An exciton in an anisotropic sheet

The reduced masses along x and y are 1 and 2. In effective atomic units H = ½p_x² + 0.25p_y² − 1/r. Enclose E, the second level with odd parity under x → −x and odd parity under y → −y, in the 2D continuum.

Bounds are rounded outwards (lower ones down, upper ones up). Gaps and percentages come from the printed numbers.

Lowering every inverse mass to 0.5 leaves a Coulomb level with n = 7/2, so E ≥ −1/(2·0.5·3.5²) ≥ −0.08164.

To prove E ≥ ε, show that H − ε has at most one negative eigenvalue. For a share t of the kinetic energy, write H − ε = [t(p² + λ²)/2 − 1/r] + W. The bracket is diagonal in the Sturmians, which are Coulomb functions with the common exponent λ and ⟨1/r⟩ = 1. Its entries are tλn − 1, with n = radial nodes + |m| + ½, so only the first few are negative. W is a sum of squares ‖Xψ‖². Projecting each Xψ on a few Sturmians can only lower it, and leaves a finite matrix (Bazley–Fox).

Take t = 0.5, λ = 0.49 and ε = −0.06003, so that W = 0.25p_x² + 0.000005. Drop the last term, which is positive. Let c₁ to c₉ be ψ's coefficients on (n, abs(m)) = (5/2, 2), (7/2, 2), (9/2, 2), (9/2, 4), (11/2, 2), (11/2, 4), (13/2, 2), (13/2, 4), (13/2, 6). The bracket is nonnegative on all others, and on these it gives
  −0.3875c₁² − 0.1425c₂² + 0.1025c₃² + 0.1025c₄² + 0.3475c₅² + 0.3475c₆² + 0.5925c₇² + 0.5925c₈² + 0.5925c₉².
Projected on n ≤ 11/2, the term in p_x² adds
  0.1522(c₁ + 0.4311c₂ − 0.04174c₃ − 0.6627c₄ − 0.07794c₅ − 0.2700c₆ − 0.04008c₇ − 0.1098c₈)²
  + 0.1771(c₂ + (20√3/69)c₃ + (5√21/483)c₄ − (11√7/161)c₅ − 0.6262c₆ − (4√14/161)c₇ − 0.2546c₈)²
  + 0.1864(c₃ + (√7/28)c₄ + (3√21/35)c₅ + (3√7/140)c₆ − (√42/35)c₇ − (3√35/35)c₈)²
  + 0.1942(c₄ + (11/93)c₆ − (4√5/93)c₈ − (4√330/93)c₉)²
  + 0.1470(c₅ + (√3/12)c₆ + (√2/2)c₇ + (√15/12)c₈)²
  + 0.08150(c₆ + (√5/5)c₈ + 0.2202c₉)²
  + 0.06125(c₇)²
  + 0.06125(c₈)²
  + 0.06125(c₉)².
The sum has the diagonal −0.235, 0.0629, 0.334, 0.366, 0.530, 0.516, 0.735, 0.748, 0.776. Eliminating c₉ down to c₁ gives the pivots 0.776, 0.748, 0.731, 0.509, 0.514, 0.331, 0.301, 0.0078, −0.566. With only one negative pivot, E ≥ −0.06003.

Now every square is projected on n ≤ N + 1 and abs(m) ≤ max abs(m) + 1. The upper bound is Rayleigh–Ritz's on n ≤ N, with its own λ, and both are checked in interval arithmetic.
N | max abs(m) | functions | λ | t | lower | upper | gap/binding | seconds, given λ
7/2 | 3 | 2 | 0.5 | 0.47 | −0.0591 | −0.0541 | 0.087 | 0.06
9/2 | 4 | 4 | 0.5 | 0.46 | −0.0587 | −0.0551 | 0.063 | 0.06
13/2 | 6 | 9 | 0.5 | 0.45 | −0.05751 | −0.05715 | 0.0063 | 0.06
17/2 | 8 | 16 | 0.6 | 0.31 | −0.057357 | −0.057311 | 8.0e-4 | 0.06
23/2 | 11 | 30 | 0.8 | 0.17 | −0.0573316 | −0.05732858 | 5.3e-5 | 0.08
31/2 | 12 | 54 | 0.8 | 0.17 | −0.05732943 | −0.057329201 | 4.0e-6 | 0.07
43/2 | 14 | 98 | 1 | 0.11 | −0.057329252 | −0.057329240 | 2.1e-7 | 0.08
The binding energy obeys 0.057329240 ≤ −E ≤ 0.057329252, and relative gaps use its lower end. The earlier lower bounds fall short of the best upper one by 42% (heaviest mass) and 4.7% (the worked projection).

At N = 23/2 and ε = −0.0573316, W = 0.415p_x² + 0.165p_y² + 0.0029316. Without the term in p_x², the bound is −0.139; without p_y², the bound is −0.095.

Keeping only the lowest angular momenta, at N = 23/2 and the same λ, with t searched afresh:
max abs(m) | its weight in ψ at N = 43/2 (uncertified) | lower | upper
2 | 0.9618 | −0.0630 | −0.0544
4 | 0.0364 | −0.05761 | −0.05711
6 | 0.0017 | −0.057342 | −0.057317
8 | 6.6e-5 | −0.0573319 | −0.0573282

The best Ritz function's moments (uncertified) are ⟨1/r⟩ ≈ 0.115, ⟨x²⟩ ≈ 84.4, ⟨y²⟩ ≈ 72.0, ⟨p_x²⟩ ≈ 0.0597 and ⟨p_y²⟩ ≈ 0.110.

Other levels, bounded the same way:
sector | level | lower | upper | level − E ≥ | ≤
even in x, even in y | 1 | −2.79604 | −2.79515 | −2.73872 | −2.73782
even in x, odd in y | 1 | −0.368126 | −0.368122 | −0.310797 | −0.310792
odd in x, even in y | 1 | −0.260504 | −0.260501 | −0.203175 | −0.203171
odd in x, odd in y | 1 | −0.110602 | −0.110597 | −0.053273 | −0.053267

Varying the mass along y:
mass along y | binding at least | at most
0.6 | 0.031501 | 0.031503
1.4 | 0.048220 | 0.048221
2 | 0.057329 | 0.057330
2.8 | 0.067210 | 0.067211